Spin conditions in density-matrix bounds: H₃SiNH with Si–N at 2.1 Å, (5e, 5o)

The model geometry is Cs, with these bond lengths in Å: Si–N 1.76; N–H1 1.02; Si–H2 1.50; Si–H3, Si–H4 1.49. Angles: H2–Si–N 117°, H3–Si–N 107°, H1–N–Si 117°. Dihedrals: H3–Si–N–H1 −122°, H2–Si–N–H1 0°. From there Si–N is set to 2.1 Å, the pieces moving rigidly. H is the Coulomb Hamiltonian of 5 electrons in the 5 natural orbitals of a ²A″ CASSCF/cc-pVDZ solution, with 10 inner orbitals (8 a′, 2 a″) kept full. This finite model is defined by its integrals in double precision, and its lower bounds say nothing about the continuum.

Orbitals (Cs labels; main atomic weights):
1 (a′): σ(N–H1); N 2p 57%, H1 1s 37%
2 (a′): σ(Si–N); N 2p 62%, Si 3p 25%
3 (a″): N 2p
4 (a′): σ*(Si–N); Si 3p 39%, N 2p 26%, non-valence 10%
5 (a′): σ*(N–H1); H1 1s 56%, N 2p 30%

The determinant Φ with occupations |22100⟩ and unpaired spins up lies at −345.6358 hartree. E is H's lowest doublet eigenvalue, in millihartree (mEh) from there, and −E will be called the correlation energy. How much does each way of imposing the spin tighten the lower bound, and can the bounds order the doublet and the quartet of this H?

Energy bounds are rounded outwards (lower ones down, upper ones up). The gaps and percentages that follow come from the printed numbers.

⟨H⟩ is linear in the one- and two-electron density matrices (the moments), so its minimum under conditions that every state obeys is a lower bound, here certified in interval arithmetic. The minimizing moments are called the optimum. With annihilators a, occupations n = a†a and their total N, ⟨B†B⟩ ≥ 0 for any linear combination B of monomials aa (D), a†a† (Q) or a†a (G). For aaa (T1) or a†aa (T2), the three-electron terms cancel in ⟨B†B + BB†⟩ ≥ 0. T2′ is ⟨B†B + CC†⟩ ≥ 0, where C is of type a†aa and B adds single annihilators to it.

Full CI (35 ²A″ functions) gives a state Ψ with the leading weights |22100⟩ 0.961, |20120⟩ 0.019, |02102⟩ 0.0082, |11111⟩ 0.0048, |21110⟩ 0.0043, |12101⟩ 0.0014 and occupations 1.976, 1.951, 1.000, 0.049, 0.024. Ψ proves E ≤ −53.586 and is numerically exact, so a lower bound's gap to that is its own slack. The lowest quartet (⁴A″, led by |21110⟩ 0.971, |12110⟩ 0.012) is at most 293.261 and the lowest sextet (⁶A″, led by |11111⟩ 1.00) is at most 967.8.

With only ⟨X(N − 5)⟩ = 0, for X = 1 or a†a, every spin is admitted. ⟨X(S_z − 1/2)⟩ = 0 admits every S ≥ 1/2. ⟨S²⟩ = 3/4 can also be put on spin-averaged moments. One can also fix ⟨S²⟩ together with any S_z of the doublet. In the top component, S_z = 1/2, which is Ψ's and has 3 ↑ and 2 ↓ electrons, ⟨S₋S₊⟩ = 3/4 − 1/2×3/2 = 0, so ⟨XS₊⟩ = 0 as well.

Lower bounds on E, with gaps over the correlation energy:
imposed | moments | DQG | DQG+T1 | DQG+T1+T2′ | seconds | ⟨S²⟩ at DQG
no spin | 118 | −60.27 (12%) | −54.494 (1.7%) | −53.718 (0.25%) | 0.05/0.07/0.2 | 0.75
S², averaged | 118 | −60.27 (12%) | −54.171 (1.1%) | −53.716 (0.24%) | 0.05/0.07/0.2 | 0.75
S_z = 1/2 alone | 273 | −55.312 (3.2%) | −53.876 (0.54%) | −53.641 (0.10%) | 0.1/0.2/0.9 | 0.75
S², S_z = 1/2, S₊ | 273 | −55.289 (3.2%) | −53.874 (0.54%) | −53.637 (0.095%) | 0.1/0.2/0.8 | 0.75

The top component closes 75% of the averaged DQG gap.

Even in the top component, the DQG optimum violates T1, for example on orbitals 1 [σ(N–H1)], 2 [σ(Si–N)], 4 [σ*(Si–N)] and 5 [σ*(N–H1)]. Take B₁ = a₅↑a₄↑a₁↓ and B₂ = a₄↓a₄↑a₂↑ (braces are anticommutators).
rounded mean of | Ψ | DQG
{B₁†, B₁} = n₁↓n₄↑n₅↑ + (1−n₁↓)(1−n₄↑)(1−n₅↑) = 1 − n₁↓ − n₄↑ − n₅↑ + n₁↓n₄↑ + n₁↓n₅↑ + n₄↑n₅↑ | 0.0014 | 0.0009
{B₂†, B₂} = n₂↑n₄↑n₄↓ + (1−n₂↑)(1−n₄↑)(1−n₄↓) | 0.0002 | −0.0001
{B₁†, B₂} = [n₄↑ + (1−n₄↑)]a†₁↓a†₅↑a₄↓a₂↑ = a†₁↓a†₅↑a₄↓a₂↑ | −0.0004 | −0.0018
The last column's −0.0001 for B₂ is already impossible, and the cross term makes it worse. For B = B₁ + B₂, ⟨B†B + BB†⟩ = 0.0009 − 0.0001 − 2×0.0018 = −0.0028, against 0.0008 in Ψ. Alone, this 2×2 block gives E ≥ −55.221, closing 4.0% of the gap.

There too, the DQG optimum violates T2, for example on orbitals 1 [σ(N–H1)], 2 [σ(Si–N)], 4 [σ*(Si–N)] and 5 [σ*(N–H1)]. Take B₁ = a†₁↓a₂↑a₁↑ and B₂ = a†₄↓a₅↑a₁↑.
rounded mean of | Ψ | DQG
{B₁†, B₁} = n₁↑(1−n₁↓)n₂↑ + (1−n₁↑)n₁↓(1−n₂↑) = n₁↓ − n₁↑n₁↓ + n₁↑n₂↑ − n₁↓n₂↑ | 0.0024 | 0.0007
{B₂†, B₂} = n₁↑(1−n₄↓)n₅↑ + (1−n₁↑)n₄↓(1−n₅↑) | 0.0011 | 0.0004
{B₁†, B₂} = [n₁↑ + (1−n₁↑)]a†₂↑a†₄↓a₅↑a₁↓ = a†₂↑a†₄↓a₅↑a₁↓ | −0.0004 | −0.0018
In the last column the cross term's size exceeds the Cauchy–Schwarz limit √(0.0007×0.0004) = 0.0005. For B = B₁ + B₂, ⟨B†B + BB†⟩ = 0.0007 + 0.0004 − 2×0.0018 = −0.0025, against 0.0027 in Ψ. Alone, this 2×2 block gives E ≥ −55.266, closing 1.4% of the gap.

With averaged moments, the DQG optimum violates T1, for example on orbitals 2 [σ(Si–N)], 3 [N 2p] and 4 [σ*(Si–N)]. Take B₁ = a₄↓a₄↑a₃↑ and B₂ = a₄↑a₃↓a₂↑.
rounded mean of | averaged Ψ | DQG
{B₁†, B₁} = n₃↑n₄↑n₄↓ + (1−n₃↑)(1−n₄↑)(1−n₄↓) = 1 − n₃↑ − n₄↑ − n₄↓ + n₃↑n₄↑ + n₃↑n₄↓ + n₄↑n₄↓ | 0.495 | 0.499
{B₂†, B₂} = n₂↑n₃↓n₄↑ + (1−n₂↑)(1−n₃↓)(1−n₄↑) | 0.003 | 0.000
{B₁†, B₂} = −[n₄↑ + (1−n₄↑)]a†₃↑a†₄↓a₃↓a₂↑ = −a†₃↑a†₄↓a₃↓a₂↑ | −0.031 | −0.054
In the last column B₂ has a mean square of about zero, which by Cauchy–Schwarz leaves no room for such a cross term. For B = B₁ + 6B₂, ⟨B†B + BB†⟩ = 0.499 + 36×0.000 − 12×0.054 = −0.149, against 0.231 in the averaged Ψ.

The quartet is bounded with averaged moments and ⟨S²⟩ = 15/4. With the top component's bounds and the two trial energies, that encloses its height above the doublet.
conditions | quartet ≥ | at least | at most
DQG | 279.12 | 279.12 − (−53.586) = 332.706 | 293.261 − (−55.289) = 348.550
DQG+T1 | 292.952 | 292.952 − (−53.586) = 346.538 | 293.261 − (−53.874) = 347.135
DQG+T1+T2′ | 293.065 | 293.065 − (−53.586) = 346.651 | 293.261 − (−53.637) = 346.898
DQG proves that the doublet is the lower of the two in these orbitals, and the last rung pins the splitting to a width of 0.247, or 0.071% of the trial energies' difference.